Forces and potentials from energy bounds for ¹A′ and ³A′ in LiHeH⁴⁺ (triangle with sides R and 3R/2 at 90°, R = 1.25 bohr)

Two electrons move in the continuum around fixed nuclei: He is a distance R from H and Li is 3R/2 from it, at an angle of 90°, where R = 1.25. In atomic units Ĥ = h₁ + h₂ + 1/r₁₂, with h = −∇²/2 − 2/r_He − 1/r_H − 3/r_Li. Energies omit the nuclear repulsion, 2/1.25 + 3/1.875 + 6/2.253 ≈ 5.863. The point group is Cs, with He at (1.25, 0, 0), H at (0.42, −0.93, 0) and Li at (−0.98, 0.31, 0). In each of the sectors ¹A′ (totally symmetric) and ³A′, the levels are E₀ ≤ E₁ ≤ …, with each multiplet counted once. What does an enclosure of E₀ prove about the exact state?

Bounds are rounded outwards (lower ones and ρ down, upper ones up), and the factor 2λ + 2c − s is rounded up. Relative widths come from the printed numbers.

Certified lower bounds on the levels of h include −5.942 (1a′), −4.265 (2a′), −2.929 (3a′) and −2.506 (4a′). Their sums bound the levels of Ĥ, as the repulsion is positive. Bazley's projection, 1/r₁₂ ≥ (Q r₁₂ Q)⁻¹ with Q spanned by the pairs of 29 orbitals, restores part of it:

sector | some low configurations without repulsion | Bazley's E₀ ≥ | Bazley's E₁ ≥
¹A′ | (1a′)² −11.884, 1a′ 2a′ −10.207, 1a′ 3a′ −8.871 | −10.348 | −9.675
³A′ | 1a′ 2a′ −10.207, 1a′ 3a′ −8.871, 1a′ 4a′ −8.448 | −9.721 | −8.311

A normalized ψ of K correlated Gaussians has λ = ⟨Ĥ⟩ and r = (Ĥ − λ)ψ. Even with half its kinetic energy, h is certified to stay above −11.9. So with T the electrons' kinetic energy and any s > 0, Ĥ + c ≥ (T + s)/2 for c = 23.8 + s/2. Given ρ ≤ E₁ and μ ≥ ⟨r|(Ĥ + c)⁻¹|r⟩, the weighted Temple inequality bounds λ − E₀ by ε = μ(ρ + c)/(ρ − λ). Where Bazley's bound on E₀ is closer, ε is the distance to that. The part χ of ψ orthogonal to the exact state lies above ρ and has ⟨χ|Ĥ − E₀|χ⟩ ≤ ε, so ‖χ‖² ≤ b = ε/(ρ − λ) and ⟨χ|T|χ⟩ ≤ τ = 2ε + (2λ + 2c − s)b. By hydrogen's inequality ⟨χ|1/r|χ⟩ ≤ ‖χ‖‖∇χ‖, its 1/r₁₂ is at most √(bτ), and its Σ1/r over both electrons twice that. For an operator A ≥ 0, √⟨A⟩ obeys the triangle inequality, so the exact mean lies between the two values (√⟨ψ|A|ψ⟩ ± √⟨χ|A|χ⟩)², once the larger is divided by 1 − b. Each step is rounded outwards, with μ covering the rounding of λ, and each ± has one more unit in its last digit for the rounding of the root before it.

¹A′ has ρ = −9.675, s = 5 and c = 26.3. Some smaller bases give:

K | λ | μ | ε | b | τ | √(T in ψ) ± √τ | exact T
64 | −10.20515 | 0.000301 | 0.00944 | 0.0179 | 0.506 | 2.630 ± 0.713 | [3.6, 11.4]
128 | −10.205269 | 2.98×10⁻⁵ | 0.000935 | 0.00177 | 0.0500 | 2.630 ± 0.225 | [5.7, 8.2]

At K = 256 (55 s), λ = −10.205279 and μ = 4.07×10⁻⁶. Rounding up, ε = 0.000128, b = 0.000128/0.530279 = 0.000242, τ = 2·0.000128 + 27.19·0.000242 = 0.00684 and √(bτ) = 0.00129.

A | mean in ψ | its root ± √(bound in χ) | exact mean | relative width
T | 6.91610 | 2.6298 ± 0.0829 | [6.48, 7.37] | 13%
1/r₁₂ | 1.43312 | 1.1971 ± 0.0361 | [1.34, 1.53] | 13%
Σ1/r_He | 1.03561 | 1.0176 ± 0.0509 | [0.93, 1.15] | 21%
Σ1/r_H | 1.16992 | 1.0816 ± 0.0509 | [1.06, 1.29] | 20%
Σ1/r_Li | 5.10445 | 2.2593 ± 0.0509 | [4.87, 5.34] | 9.2%

³A′ has ρ = −8.311, s = 5 and c = 26.3. Some smaller bases give:

K | λ | μ | ε | b | τ | √(T in ψ) ± √τ | exact T
32 | −9.6881 | 0.00284 | 0.0329 | 0.0239 | 0.741 | 2.555 ± 0.862 | [2.8, 12.0]
64 | −9.68925 | 0.000332 | 0.00434 | 0.00315 | 0.0977 | 2.555 ± 0.314 | [5.0, 8.3]
128 | −9.689380 | 3.74×10⁻⁵ | 0.000489 | 0.000355 | 0.0110 | 2.555 ± 0.106 | [5.9, 7.1]

At K = 256 (54 s), λ = −9.6893928 and μ = 5.12×10⁻⁶. Rounding up, ε = 0.0000669, b = 0.0000669/1.3783928 = 4.86×10⁻⁵, τ = 2·0.0000669 + 28.23·4.86×10⁻⁵ = 0.00151 and √(bτ) = 0.000271.

A | mean in ψ | its root ± √(bound in χ) | exact mean | relative width
T | 6.52580 | 2.5546 ± 0.0390 | [6.32, 6.73] | 6.3%
1/r₁₂ | 0.48142 | 0.6938 ± 0.0166 | [0.458, 0.505] | 9.8%
Σ1/r_He | 2.36743 | 1.5386 ± 0.0234 | [2.29, 2.44] | 6.3%
Σ1/r_H | 1.49938 | 1.2245 ± 0.0234 | [1.44, 1.56] | 8.0%
Σ1/r_Li | 3.48746 | 1.8675 ± 0.0234 | [3.40, 3.58] | 5.2%

The total energy E is E₀ ∈ [λ − ε, λ] plus the centres' own [5.8625, 5.8626]. The virial theorem gives the force on a uniform stretch, −R dE/dR = E + ⟨T⟩:

state | E | E + ⟨T⟩ | dE/dR | the frame tends to
¹A′ | [−4.3430, −4.3426] | [2.1370, 3.0274] | [−2.43, −1.70] | expand
³A′ | [−3.8270, −3.8267] | [2.4930, 2.9033] | [−2.33, −1.99] | expand

The exact means are ordered (with overlapping ones in braces) as follows.
T: {³A′, ¹A′}
1/r₁₂: ³A′ < ¹A′
Σ1/r_He: ¹A′ < ³A′
Σ1/r_H: ¹A′ < ³A′
Σ1/r_Li: ³A′ < ¹A′